An electron in a layer with image forces and an electric field: local-energy bounds

In effective atomic units, H = −½ d²/dz² + 0.25/z − 0.1z acts in the 1D continuum region 0 < z < 6, with ψ = 0 on both walls. The 1/z term is the repulsion from an image charge. The electric force is 0.1, towards the right wall. Bound E, the lowest level, from both sides.

Bounds, including intermediate ones, are rounded outwards (lower ones down, upper ones up). Gaps and shortfalls come from the printed numbers.

Since 0.25/z − 0.1z ≥ −67/120, and the lowest level without it is at least 0.137, E ≥ −0.4214.

Put z = 6x and write ψ = f(x). On 0 < x < 1,
  Hf = [−5x f″ + (15 − 216x²)f]/(360x).
The boundary conditions are f(0) = 0 and f(1) = 0. If f > 0 inside, E lies between the extremes of the local energy e = Hf/f (Barta). For e to stay finite, f needs f″(0) = 3f′(0) and f″(1) = 0.

For f = a₀ + a₁x + a₂x² + a₃x³ + a₄x⁴ that means a₀ = 0, 3a₁ − 2a₂ = 0, a₀ + a₁ + a₂ + a₃ + a₄ = 0 and a₂ + 3a₃ + 6a₄ = 0, so f = 2x + 3x² − 9x³ + 4x⁴ = x(1 − x)(2 + 5x − 4x²). Then e = (105 − 164x − 360x² + 288x³)/(240 + 600x − 480x²), which is least at x = 1 and greatest at x = 0, so −131/360 ≤ E ≤ 0.4375.

Degree 5 allows:
  f = x(1 − x)(2 + 5x + 12x² − 12x³) = 2x + 3x² + 7x³ − 24x⁴ + 12x⁵,
  f′ = 2 + 6x + 21x² − 96x³ + 60x⁴,
  f″ = 6 + 42x − 288x² + 240x³,
  360x·Hf = −165x² + 1113x³ − 2208x⁴ − 1332x⁵ + 5184x⁶ − 2592x⁷,
  e = (−55 + 316x − 420x² − 864x³ + 864x⁴)/(240 + 600x + 1440x² − 1440x³).
Expand both polynomials in x^j(1 − x)^(4 − j):
j | numerator | denominator | ratio
0 | −55 | 240 | −0.229
1 | 96 | 1560 | 0.062
2 | 198 | 4680 | 0.042
3 | −976 | 4200 | −0.232
4 | −159 | 840 | −0.189
The denominators are positive, so f has no other zero and e is a weighted mean of the ratios. Rows 3 and 1, rounded outwards, prove −0.233 ≤ E ≤ 0.062. Subdivision sharpens that to −0.230 ≤ E ≤ −0.026, with e least at x = 0.

Degree 10 does better:
  f = x(1 − x)(6 + 15x + 28x² + 15x³ − 6x⁴ + 6x⁵ − 85x⁶ + 59x⁷ − 7x⁸) = 6x + 9x² + 13x³ − 13x⁴ − 21x⁵ + 12x⁶ − 91x⁷ + 144x⁸ − 66x⁹ + 7x¹⁰,
  f′ = 6 + 18x + 39x² − 52x³ − 105x⁴ + 72x⁵ − 637x⁶ + 1152x⁷ − 594x⁸ + 70x⁹,
  f″ = 18 + 78x − 156x² − 420x³ + 360x⁴ − 3822x⁵ + 8064x⁶ − 4752x⁷ + 630x⁸,
  360x·Hf = −255x² − 321x³ − 39x⁴ − 4923x⁵ + 22098x⁶ − 37149x⁷ + 23328x⁸ + 15516x⁹ − 30999x¹⁰ + 14256x¹¹ − 1512x¹²,
  e = (−85 − 192x − 205x² − 1846x³ + 5520x⁴ − 6863x⁵ + 913x⁶ + 6085x⁷ − 4248x⁸ + 504x⁹)/(720 + 1800x + 3360x² + 1800x³ − 720x⁴ + 720x⁵ − 10200x⁶ + 7080x⁷ − 840x⁸).
Expand both polynomials in x^j(1 − x)^(9 − j):
j | numerator | denominator | ratio
0 | −85 | 720 | −0.1181
1 | −957 | 8280 | −0.1156
2 | −4801 | 43680 | −0.1099
3 | −15797 | 136200 | −0.1160
4 | −31323 | 272160 | −0.1151
5 | −38278 | 358440 | −0.1068
6 | −33326 | 300360 | −0.1110
7 | −17585 | 147480 | −0.1192
8 | −4003 | 37200 | −0.1076
9 | −417 | 3720 | −0.1121
Rows 7 and 5, rounded outwards, prove −0.1193 ≤ E ≤ −0.1067. Subdivision sharpens that to −0.1181 ≤ E ≤ −0.1111, with e least at x = 0.

The next level is Δ ≈ 0.491 higher. Polynomials fitted to flatten e about a numerical solution's energy, checked exactly, give:
degree | lower | upper | gap/Δ | seconds
6 | −0.133 | −0.057 | 0.15 | 0.008
8 | −0.1165 | −0.1085 | 0.016 | 0.01
10 | −0.11274 | −0.11203 | 0.0014 | 0.02
12 | −0.112392 | −0.112374 | 3.7e-5 | 0.02
15 | −0.112383333 | −0.112383236 | 2.0e-7 | 0.03

At E ≈ −0.1124 the eigenfunction's series begins x + 1.5x² + 2.10x³ − 2.06x⁴ − 2.70x⁵, and f/6 begins x + 1.5x² + 2.17x³ − 2.17x⁴ − 3.5x⁵. The printed f of degree 10 has ⟨z⟩ ≈ 3.665, against 3.664 for the eigenfunction (both uncertified). Its bounds are 0.014 Δ apart, while its mean energy is only 2.3e-7 Δ above E (from unrounded values). The comparison bound falls short of the best upper bound by 0.63 Δ (potential's minimum).

The lowest level of H + gz is concave in g, with slope ⟨z⟩. Local-energy bounds put it above −0.1087209 at g = 0.001, above −0.1160496 at g = −0.001 and below −0.1123832 at g = 0. The two chords give 3.6623 ≤ ⟨z⟩ ≤ 3.6664.